Shooting with a truncated series for a Coulomb-plus-quadratic potential in three dimensions

(a) A particle in three dimensions has H = −∇² + V with V = r²/2 − 6/r (ħ²/2m = 1). E₀ is its lowest energy. Enclose E₀ with a few terms of a Taylor series.
(b) As in (a), with V = r²/2 − 10/r.

(a) The ground state has no node, so work among radial states. Here ∇²ψ = ψ″ + 2ψ′/r, with weight r².

Solve (H − E)Pφ = 0 by a series P = Σcₙrⁿ with c₀ = 1, and cut it off, leaving (H − E)Pφ = Rφ. If P > 0 and R ≥ 0, Barta's inequality gives E₀ ≥ E. If R ≤ 0 up to a first zero of P, then Pφ cut off there is a trial state, and E₀ ≤ E.

With E = −9 and φ = e^(−3r), n(n + 1)cₙ = (6n − 6)cₙ₋₁ + (1/2)cₙ₋₄. So c₁ = 0/2 = 0 and c₂ = 0/6 = 0. Stopping there,
  P = 1 > 0
  R = r²/2 ≥ 0
so E₀ ≥ −9.

With E = −89/10 and φ = e^(−3r), n(n + 1)cₙ = (6n − 6)cₙ₋₁ − (1/10)cₙ₋₂ + (1/2)cₙ₋₄. So c₁ = 0/2 = 0, c₂ = (−1/10)/6 = −1/60, c₃ = (−1/5)/12 = −1/60 and c₄ = (−3/10 + 1/600 + 1/2)/20 = 121/12000. Stopping there,
  P = 121r⁴/12000 − r³/60 − r²/60 + 1 = (r − 4)²(121r²/12000 + r/32 + 1/16) + 131r³/4000 + 19r²/2000 > 0
  R = 121r⁶/24000 − r⁵/120 − 1121r⁴/120000 + 731r³/3000 = r³(r − 4)²(121r/24000 + 731/48000) + 161r⁵/9600 + 1273r⁴/40000 ≥ 0
so E₀ ≥ −89/10 = −8.9.

With E = −44/5 and φ = e^(−3r), n(n + 1)cₙ = (6n − 6)cₙ₋₁ − (1/5)cₙ₋₂ + (1/2)cₙ₋₄. So c₁ = 0/2 = 0, c₂ = (−1/5)/6 = −1/30 and c₃ = (−2/5)/12 = −1/30. Stopping there,
  P(4) = 1 − 8/15 − 32/15 < 0
  −R = r⁵/60 + r⁴/60 − r³/150 + 7r²/75 = (1/60)r³(r + 1/2)² + r²(7/75 − 13r/1200) ≥ 0 up to r = 4
so E₀ ≤ −44/5 = −8.8.

So −8.900 ≤ E₀ ≤ −8.800, a gap of 1.1% of the kinetic energy (9.31). Numerically (uncertified) E₀ ≈ −8.8383. On the same scale the lower bounds −9.000 and −8.900 miss it by 1.7% and 0.66%, and the upper by 0.41%.

(b) With E = −25 and φ = e^(−5r), n(n + 1)cₙ = (10n − 10)cₙ₋₁ + (1/2)cₙ₋₄. So c₁ = 0/2 = 0 and c₂ = 0/6 = 0. Stopping there,
  P = 1 > 0
  R = r²/2 ≥ 0
so E₀ ≥ −25.

With E = −249/10 and φ = e^(−9r/2), n(n + 1)cₙ = (9n − 10)cₙ₋₁ + (93/20)cₙ₋₂ + (1/2)cₙ₋₄. So c₁ = (−1)/2 = −1/2, c₂ = (−4 + 93/20)/6 = 13/120 and c₃ = (221/120 − 93/40)/12 = −29/720. Stopping there,
  P(3) = 1 − 3/2 + 39/40 − 87/80 < 0
  −R = 29r⁵/1440 − 13r⁴/240 + 2099r³/4800 + 313r²/7200 = (29/1440)r³(r − 39/29)² + 55801r³/139200 + 313r²/7200 ≥ 0 up to r = 3
so E₀ ≤ −249/10 = −24.9.

So −25.000 ≤ E₀ ≤ −24.900, a gap of 0.40% of the kinetic energy (25.1). Numerically (uncertified) E₀ ≈ −24.9403. On the same scale the lower bound misses it by 0.24%, and the upper by 0.16%.